A strict-correlation bound on the ground state of three electrons hopping on 10 sites of a triangular lattice

A finite lattice model has three spin-polarized electrons, at most one per site. Along two unit vectors at 60°, the sites are A (4,0), B (2,1), C (3,1), D (1,2), E (2,2), F (3,2), G (1,3), H (2,3), J (0,4), K (1,4):

      A
   B C
  D E F
   G H
  J K

The Coulomb pair energy 60/r is rounded to w = 60, 35, 30, 23, 20, 17, 15 at squared distances r² = 1, 3, 4, 7, 9, 13, 16. A neutralizing background, −(3/10)Σ_j w_ij, gives the rounded site energies v = A −77, B −108, C −115, D −110, E −137, F −110, G −126, H −119, J −90, K −101. With n_i counting the particles on site i, the Hamiltonian is Ĥ = T + Σ v_i n_i + W, where W is the total repulsion and T hops with amplitude −t = −5 along the bonds AC, BC, BD, BE, CE, CF, DE, DG, EF, EG, EH, FH, GH, GJ, GK, HK, JK. E₀ is its lowest eigenvalue.

Bounds are rounded outwards (lower ones down, upper ones up). Gaps come from the printed numbers.

The pair energies are
   B  C  D  E  F  G  H  J  K
A 35 60 23 30 35 20 23 15 17
B    60 60 60 35 35 30 23 23
C       35 60 60 30 35 20 23
D          60 30 60 35 35 30
E             60 60 60 30 35
F                35 60 23 30
G                   60 60 60
H                      35 60
J                         60

Upper bounds. Without hopping, a best configuration (list of occupied sites) is BFG, with repulsion 35 + 35 + 35 = 105 and site energy −344, so E₀ ≤ −239. A trial vector from diagonalizing 120 states gives E₀ ≤ −260.47, with ⟨n⟩ = A 0.07, B 0.22, C 0.60, D 0.51, E 0.24, F 0.27, G 0.29, H 0.24, J 0.11, K 0.46 (rounding makes them total 3.01). Gaps are relative to the 21.47 that hopping gains.

Lower bounds. For any potential u, Ĥ = (T + Σ (v_i + u_i) n_i) + (W − Σ u_i n_i). The first part describes free fermions, and is at least the sum of its lowest filled levels, which are rounded down here. The second is classical, and is at least its minimum over the 120 configurations.
1. Take u = 0. The filled levels sum to −145.32 − 128.15 − 119.44 = −392.91. The classical minimum is 70, at ADK. So E₀ ≥ −322.91 (gap 291%).
2. Take u = −v, which leaves bare hopping. The filled levels sum to −19.53 − 10.67 − 5.38 = −35.58. The classical minimum is 105 − 344 = −239, at BFG (tied with CDH). So E₀ ≥ −274.58 (gap 66%).
3. Take the mean field of the trial occupations, Σ_{j≠i} w_ij ⟨n_j⟩, rounded and shifted: u = (3, 33, 6, 12, 59, 27, 40, 37, 13, 0). The filled levels sum to −113.10 − 106.71 − 100.92 = −320.73. The classical minimum is 75 − 75 = 0, at AEJ. So E₀ ≥ −320.73 (gap 281%).
4. Maximize over u, which is Kohn–Sham theory with the strictly correlated functional, and round: u = (0, 33, 35, 36, 65, 33, 50, 45, 20, 28). The filled levels sum to −94.45 − 86.33 − 80.56 = −261.34. The classical minimum is 82 − 93 = −11, at AEK (tied with BFG, CDH and CDK). So E₀ ≥ −272.34 (gap 55%).

Before u is rounded, mixtures of the free ground states and of the classical minima share one density, A 0.14, B 0.38, C 0.49, D 0.40, E 0.22, F 0.38, G 0.38, H 0.31, J 0.09, K 0.23 (uncertified; rounding makes them total 3.02). The determinant of the filled levels is itself a trial state, with energy at most −253.2. The gap of 11.87 has two sources: the trial vector lies 4.16 above step 4's sum of levels and 7.71 above its classical minimum. Eight of the vector's likeliest configurations are
configuration | repulsion W | Σu | W − Σu above its minimum | probability
CDK | 35 + 23 + 30 = 88 | 99 | 0 | 0.163
CDH | 35 + 35 + 35 = 105 | 116 | 0 | 0.112
CEK | 60 + 23 + 35 = 118 | 128 | 1 | 0.070
BFG | 35 + 35 + 35 = 105 | 116 | 0 | 0.063
DFK | 30 + 30 + 30 = 90 | 97 | 4 | 0.050
CDG | 35 + 30 + 60 = 125 | 121 | 15 | 0.046
CGK | 30 + 23 + 60 = 113 | 113 | 11 | 0.032
BFK | 35 + 23 + 30 = 88 | 94 | 5 | 0.031

Changing the hopping, with u optimized anew and each gap relative to that hopping's gain:
t | E₀ ≥, with u = 0 | E₀ ≥, best u | E₀ ≤ | gap
1 | −312.5 | −244.82 | −240.44 | 304%
3 | −316.0 | −258.38 | −248.77 | 98%
5 | −323.0 | −272.34 | −260.47 | 55%
10 | −350.2 | −307.16 | −293.52 | 25%
30 | −485.7 | −448.38 | −433.55 | 7.6%
100 | −980.8 | −945.85 | −930.53 | 2.2%